A particle in a floor plan of eight rectangles

A · · ·
B C D ·
E F G H

The columns are 1, 1, 4 and 2 wide, and the rows, from the top, 1, 4 and 2 high. Bound the lowest eigenvalue λ of the continuum −∇² in the lettered region, with ψ = 0 on its walls. Where is the coarse lower bound's slack?

Bounds are rounded outwards (lower ones down, upper ones up). Gaps come from the printed bounds.

Enlarging the region lowers λ, so the enclosing 8×7 box gives λ ≥ π²(1/64 + 1/49) ≥ 0.3556. Rounding it into a disc of the same area 41 also lowers it (Faber–Krahn), so λ ≥ 2.4048²π/41 ≥ 0.4431. Along a wall-to-wall chord of length ℓ, the kinetic energy is at least π²/ℓ² per unit probability. Summed over the axis-parallel chords through a point, 1/ℓ² is 1/64 + 1/49 = 113/3136 in E; 1/64 + 1/36 = 25/576 in F and G; 1/49 + 1/36 = 85/1764 in B; 1/36 + 1/36 = 1/18 in C and D; 1/64 + 1/4 = 17/64 in H; 1/49 + 1 = 50/49 in A. So λ ≥ 113π²/3136 ≥ 0.3556.

The inscribed 6×6 rectangle BCDEFG gives λ ≤ π²/18 ≤ 0.5484. A better trial state mixes the normalized ground states of two rectangles, each extended by zero: u₁ on BCDEFG (6×6, level 0.5484) and u₂ on EFGH (8×2, level 2.622). Where they overlap, (∫uᵢuⱼ, ∫∇uᵢ·∇uⱼ) is (0.319, 0.137) for u₁u₂. These are rounded to the safe side, and ψ = 50u₁ + u₂ has ∫ψ² ≥ 2532.9 and ∫|∇ψ|² ≤ 1387.322, so λ ≤ 0.5478.

Hersch's method gives each shared edge its own number p, and adds p∫ψ² over that edge to the energy on one side and −p∫ψ² on the other, which changes nothing in total. Each rectangle then separates into intervals with these Robin coefficients at their ends (∞ at walls), and λ is at least the lowest rectangle's level. The table gives each interval's two coefficients and its ground state, with rounded constants and coordinates measured within the rectangle, and adds up the exact levels, each rounded down.

rectangle | x ends: ground state | y ends: ground state | level ≥
A | (∞, ∞): sin(πx) | (−3.068, ∞): sinh(3.05(1−y)) | 9.8696 − 9.3293 = 0.5403
B | (∞, −0.898): sin(0.548x) | (0.288, 3.068): sin(0.487(4−y) + 0.16) | 0.2998 + 0.2370 = 0.5368
C | (0.898, −0.313): sin(0.504x + 0.51) | (0.333, ∞): sin(0.532(4−y)) | 0.2536 + 0.2834 = 0.5370
D | (0.313, ∞): sin(0.527(4−x)) | (0.257, ∞): sin(0.509(4−y)) | 0.2774 + 0.2595 = 0.5369
E | (∞, −0.917): sin(0.495x) | (∞, −0.288): sin(0.541y) | 0.2449 + 0.2923 = 0.5372
F | (0.917, −0.286): sin(0.551x + 0.54) | (∞, −0.333): sin(0.484y) | 0.3035 + 0.2344 = 0.5379
G | (0.286, 1.4): sin(0.455(4−x) + 0.31) | (∞, −0.257): sin(0.575y) | 0.2066 + 0.3310 = 0.5376
H | (−1.4, ∞): sinh(1.39(2−x)) | (∞, ∞): sin(πy/2) | −1.9300 + 2.4674 = 0.5374

Hence λ ≥ 0.5368, set by B. Subdividing tightens this. Each row below uses the optimal p on its grid for the lower bound, and Rayleigh–Ritz with piecewise biquadratic functions for the upper one. Graded parts grow as 1:3:5:… from both ends.

parts per side | numbers p | functions | lower | upper | gap/upper | time
1 | 9 | 19 | 0.5371 | 0.5483 | 2.0% | 7 ms
2 equal | 50 | 101 | 0.5391 | 0.5436 | 0.83% | 10 ms
4 equal | 228 | 457 | 0.5407 | 0.5428 | 0.39% | 30 ms
8 equal | 968 | 1937 | 0.54166 | 0.54259 | 0.17% | 0.1 s
8 graded | 968 | 1937 | 0.54210 | 0.54251 | 0.076% | 0.1 s
16 graded | 3984 | 7969 | 0.54236 | 0.54248 | 0.022% | 0.6 s

The certificate's 0.5368 closes 94% of the gap between Faber–Krahn's 0.4431 and the upper bound 0.54248.

With undivided rectangles, the best p makes all 8 levels equal, and their Lagrange multipliers act as probabilities. On the best trial state the 8 inequalities have a total slack of 0.54248 − 0.5371 ≈ 0.0054. The shares, uncertified, are:

rectangle | multiplier | trial probability | slack
D | 63.9% | 64.3% | 9.2%
G | 17.2% | 16.5% | 75.5%
C | 13.0% | 13.1% | 1.1%
F | 2.9% | 3.2% | 0.4%
B | 2.3% | 2.3% | 6.6%
E | 0.5% | 0.5% | <0.1%
H | 0.2% | 0.1% | 6.7%
A | <0.1% | <0.1% | 0.5%